Weighted cluster bounds for the site-dependent Hubbard model on the Lieb ladder at n = 1

Spin-½ electrons move on an infinite one-dimensional lattice with sites A, B, C, D and E in each cell. Each cell's bonds, with the far end's cell offset in brackets, are of two types:
  α: A–C, B–D, C–A(1), D–B(1)
  β: A–E, B–E
Coordination numbers are 3 for A and B, and 2 for C, D and E.

  H = −Σ_bonds t T_ij + Σ_sites (U/2) q_i²,

with T_ij = Σ_σ (c†_iσ c_jσ + h.c.) and q_i = n_i − 1. Here t = 1; U = 8 on A and B; U = 0 on C, D and E. There is n = 1 electron per site, and e is the ground-state energy per site. How well do clusters of 2 to 8 sites, and stars, bound e from below?

Bounds are rounded outwards (lower ones down, upper ones up), and levels are rounded down unless marked “about”; a tiny safety margin can shift even round values. Unless stated otherwise, gaps and percentages come from the printed numbers.

Single bonds. Sharing each site's terms equally among its bonds writes H as a sum of two-site operators h.
  α, 4 per cell (1 = A, 2 = C): h = −T_12 + (4/3) q_1². Its covalent and even ionic singlets form [[0, −2], [−2, 4/3]]. With N = 0 to 4 electrons the lowest levels are 4/3, 2/3 − (1/3)√13 ≥ −0.5352, 2/3 − (2/3)√10 ≥ −1.4416, 2/3 − (1/3)√13 ≥ −0.5352 and 4/3.
  β, 2 per cell (1 = A, 2 = E): the same h as α.
The minima add, so e ≥ [4 × (−1.4416) + 2 × (−1.4416)]/5 ≥ −1.7300.

Stars. Give each site its own terms and half of each of its bonds. Its neighbours then enter through a single orbital 2, with hopping ½√(Σt²).
  A and B: Σt² = 3 × 1², so h = −√0.75 T_12 + 4 q_1², with lowest levels 4, 2 − 0.5√19 ≥ −0.1795, 2 − √7 ≥ −0.6458, 2 − 0.5√19 ≥ −0.1795 and 4 for N = 0 to 4.
  C and D: Σt² = 2 × 1², so h = −√0.5 T_12, with lowest levels 0, −0.5√2 ≥ −0.7072, −√2 ≥ −1.4143, −0.5√2 ≥ −0.7072 and 0 for N = 0 to 4.
  E: Σt² = 2 × 1², so h = −√0.5 T_12, with lowest levels 0, −0.5√2 ≥ −0.7072, −√2 ≥ −1.4143, −0.5√2 ≥ −0.7072 and 0 for N = 0 to 4.
So e ≥ [2 × (−0.6458) + 2 × (−1.4143) − 1.4143]/5 = −1.1069.

Upper bounds come from trial states. Uncorrelated sites, filled at random so as to minimize just the on-site terms, have energy 0. A Hartree–Fock state (local spins up to 0.32, hardly any net spin) gives e ≤ −0.5618. Matrix-product states of bond dimension 16, 40 and 100 give e ≤ −0.6793, −0.7141 and −0.7257. A gap is the distance from a lower bound to −0.7257, relative to the energy 0.7257 gained over the uncorrelated sites.

Anderson's clusters. Averaging a ground state over the lattice's symmetries keeps its energy and gives equivalent terms equal means. The equivalent sites are A ~ B and C ~ D. So if a cluster operator h has the same total coefficient, for each type of term, as one cell of H, then 5e = ⟨h⟩, which is at least the lowest level λ of h over all sectors of particle number and Sᶻ. Particle–hole symmetry makes a chemical potential unnecessary. A cluster's means refer to the lowest state of h, or to a mixture if there are several. The table gives the lower bound on e when each total is shared equally, and when the shares are optimized. Sites are named by position, so B1 is site B of cell 1.
row | sites | shape | bonds | largest sector | equal weights | optimized | gap | seconds
(a) | A0 C0 E0 | path | 1α 1β | 9 | −1.1596 | −1.1596 | 60% | <0.1
(b) | A0 B0 C0 E0 | path | 1α 2β | 36 | −1.4562 | −1.1596 | 60% | <0.1
(c) | C0 A1 C1 E1 | star | 2α 1β | 36 | −0.8001 | −0.8001 | 10% | <0.1
(d) | A0 B0 C0 D0 E0 | path | 2α 2β | 100 | −1.1517 | −1.1517 | 59% | <0.1
(e) | C0 A1 B1 C1 E1 | tree | 2α 2β | 100 | −1.0188 | −0.8001 | 10% | 0.2
(f) | C0 D0 A1 B1 C1 E1 | tree | 3α 2β | 400 | −0.9078 | −0.8001 | 10% | 0.4
(g) | A0 C0 A1 B1 C1 E1 | tree | 3α 2β | 400 | −1.0698 | −0.8001 | 10% | 0.8
(h) | C0 D0 A1 B1 C1 D1 E1 | tree | 4α 2β | 1225 | −0.7839 | −0.7839 | 8.0% | 0.5
(i) | A0 C0 A1 B1 C1 E1 A2 | tree | 4α 2β | 1225 | −1.0431 | −0.8001 | 10% | 2
(j) | A0 B0 C0 D0 E0 A1 B1 E1 | 8-ring | 4α 4β | 4900 | −0.9310 | −0.9310 | 28% | 1
(k) | A0 C0 D0 A1 B1 C1 D1 E1 | tree | 5α 2β | 4900 | −0.8817 | −0.7839 | 8.0% | 18
With equal weights (b), (d), (e), (f), (g), (i), (j) and (k) each lose to some smaller cluster. At equal size, optimized (k) beats (j) despite having fewer bonds.

Number the sites as listed, from 1. Row (b) has bonds α 13, β 14 24. Its optimized weights round to
  h = −4 T_13 − 2 T_14 + 8 q_1².
With 0, 1, 2, … electrons the lowest levels are about 8.00, −2.00, −5.798, −5.798, −5.798, −5.798, −5.798, −2.00, 8.00. The proved minimum gives e ≥ −5.7980/5 = −1.1596.

Row (e) has bonds α 12 24, β 25 35. In its certificate, h is the sum over rows of the coefficient times the average of the operators.
operators | equal share | mean at equal shares (uncertified) | optimized coefficient, rounded
T_ij on β bonds, total −2:
  T_25 | 1/2 | 0.52 | −2
  T_35 | 1/2 | 1.34 | 0
q_i² on A and B, total 8:
  q_2² | 1/2 | 0.34 | 8
  q_3² | 1/2 | 0.14 | 0
The terms that leave no choice add −4(T_12 + T_24)/2.
The levels are about 8.00, −1.29, −4.000, −4.000, −4.000, −4.000, −4.000, −4.000, −4.000, −1.29, 8.00. The proved minimum gives e ≥ −4.0001/5 ≥ −0.8001. Equal weights let ⟨T_35⟩ exceed ⟨T_25⟩ by 0.82, and the optimum brings both to about 1.00. Site 3 ends up unused.

Reweighting (e) gains 0.2187, or 75% of its gap at equal weights. By the unrounded bounds of separate runs, reweighting only q_i² gives 20% of that gain and only T_ij gives 18%.

The gap 0.0744 of (e) splits among the terms of H by the difference of their uncertified means:
term | coefficient per site | mean in the bound | in the best trial state | part of the gap
T_ij on α bonds | −0.8 | 1.0000 | 0.9170 | 0.066
T_ij on β bonds | −0.4 | 1.0000 | 0.9095 | 0.036
q_i² on A and B | 1.6 | 0.2500 | 0.2323 | −0.028

Result: −0.7839 ≤ e ≤ −0.7257, a gap of 8.0%. The lower bound comes from row (h), by a separate certificate that is not shown. The best mean-field energy found, −0.5618, is too high by 0.1639 to 0.2221.